The 1sσ level of NaHe¹²⁺ at R = 0.25 bohr

An electron in ℝ³ has H = −½Δ − 11/r_A − 2/r_B in atomic units, with A and B fixed 0.25 apart. In ξ = (r_A+r_B)/0.25 and η = (r_B−r_A)/0.25, 1sσ has axial angular momentum m = 0, no node in ξ and no node in η. We enclose the 1sσ eigenvalue E.

Bounds are rounded outwards (lower ones down, upper ones up). Gaps and percentages come from the printed numbers, unless stated otherwise.

At R = 0 the level is the 1s state of charge 13, at −169/2. At large R, 1sσ becomes A's n = 1 parabolic state with n₁ = 0, n₂ = 0, at −121/2. The multipole series −121/2 − 2/R estimates −68.500, without proof.

With E = −32p², 2r_Ar_B(H−E) splits into
X = −∂(ξ²−1)∂ + p²(ξ²−1) − 3.25ξ on ξ > 1 and Y = −∂(1−η²)∂ + p²(1−η²) − 2.25η on |η| < 1.
Let α be X's lowest eigenvalue, and β Y's lowest. Both grow with p, and they cancel at the p of 1sσ. So any p and λ with α ≥ λ ≥ −β prove E ≥ −32p², and the reverse inequalities prove the reverse.

For a lower bound take p = 1.475 and λ = −0.41, and put ν = 3.25/2p = 65/59 and x = 2.95(ξ−1). Expand in Laguerre functions, f = e^(−x/2) Σ cₖLₖ(x). X is the diagonal 5.9(k+1/2) − ν(ν−1) − 3.25, plus D†D with D = x d/dx + x/2 − 6/59. D†D is a sum of squares that link neighbouring k. Dropping the squares that reach k ≥ 2 can only lower X + 0.41. It leaves a diagonal tail ≥ 11.7 and this form, exact in the proof and rounded here:
−0.002037c₀² + 5.898c₁² + (0.1017c₀ + c₁)².
Gaussian elimination, here and below on the exact form, gives the pivots 0.00831 (c₀), 5.65 (c₁). Each negative one counts an eigenvalue under λ, and with no negative pivot, α ≥ −0.41.

On series Σ (2l+1)uₗPₗ(η) of Legendre polynomials, Y − 0.41 has the form Σ [(2l+1)(l²+l−2.66)uₗ² + 2.25(l+1)(uₗ−uₗ₊₁)² + 2.175625(l+1)(l+2)(uₗ−uₗ₊₂)²/(2l+3)]. Dropping the squares that reach l ≥ 4 leaves a tail ≥ 17.34 and this symmetric 4×4 band matrix:
l | diagonal | to l+1 | to l+2 | pivot
0 | 1.040 | −2.25 | −1.450 | 1.04
1 | 7.381 | −4.5 | −2.611 | 2.51
2 | 29.40 | −6.75 | – | 4.19
3 | 74.74 | – | – | 20.6
With no negative pivot, β ≥ 0.41 and E ≥ −32(1.475)² ≥ −69.7.

For an upper bound keep every square, but set the coefficients with k ≥ 2 or l ≥ 4 to zero, which can only raise α and β. At p = 1.46, λ = −0.44 and ν = 325/292, X + 0.44 gives
−0.01579c₀² + 5.824c₁² + (0.1130c₀ + c₁)² + (−0.8870c₁)²,
which is about −0.0030 at (c₀, c₁) = (1, 0), so α < −0.44. Y − 0.44 gives Σ [(2l+1)(l²+l−2.69)uₗ² + 2.25(l+1)(uₗ−uₗ₊₁)² + 2.1316(l+1)(l+2)(uₗ−uₗ₊₂)²/(2l+3)], which is about −2.6 at (u₀, u₁, u₂, u₃) = (36, 14, 4, 1). So β < 0.44 and E < −68.2.

Keeping N Laguerre and L Legendre terms, and tuning p, gives these bounds on E. The spreads are the distances between the two bounds on α, and on β, at the true p.
N | L | α spread | β spread | lower | upper | gap/(−E) | time
0 | 0 | – | – | −222 | none | – | 5 ms
2 | 2 | 0.0002 | 2 | −136 | −63 | 107% | 6 ms
2 | 4 | 0.0002 | 0.03 | −69.22 | −68.49 | 1.1% | 7 ms
2 | 6 | 0.0002 | 4×10⁻⁵ | −68.5256 | −68.5206 | 0.0073% | 6 ms
3 | 8 | 8×10⁻⁶ | 9×10⁻⁹ | −68.52160 | −68.52141 | 0.00028% | 5 ms
4 | 8 | 6×10⁻⁷ | 9×10⁻⁹ | −68.521465 | −68.521450 | 2.2×10⁻⁵% | 5 ms
5 | 8 | 6×10⁻⁸ | 9×10⁻⁹ | −68.5214557 | −68.5214540 | 2.5×10⁻⁶% | 5 ms
The first row, with no squares, solves 2p + 1.625/p − 2.640625/p² = 5.5. With long cuts but one whole group of squares omitted, the bound is −115 without p²(1−η²) (68% too low), −99.0 without 2.25(1−η) (44% too low) and −68.76 without D†D (0.35% too low). The estimate −68.500 was 0.031% too high.

Uncertified, the eigenfunctions of X and Y for 1sσ have ⟨ξ⟩ = 1.352, ⟨ξ²⟩ = 1.951, ⟨η⟩ = 0.620 and ⟨η²⟩ = 0.519. So ⟨1/r_A⟩ = 8(1.352 + 0.620)/(1.951 − 0.519) = 11.0, ⟨1/r_B⟩ = 8(1.352 − 0.620)/(1.951 − 0.519) = 4.09. Their unrounded values give ⟨−½Δ⟩ = 60.8 and, by the virial theorem, dE/dR = 31.

Changing the number of η nodes from 0, cuts that reach a gap of 0.01% before rounding give:
level | ξ, η nodes | p | N | L | E
1sσ | 0, 0 | 1.5 | 2 | 6 | [−68.526, −68.520]
2pσ | 0, 1 | 0.84 | 3 | 6 | [−22.810, −22.809]
3dσ | 0, 2 | 0.55 | 3 | 6 | [−9.5776, −9.5773]
4fσ | 0, 3 | 0.41 | 4 | 6 | [−5.3053, −5.3048]
5gσ | 0, 4 | 0.33 | 5 | 7 | [−3.3855, −3.3854]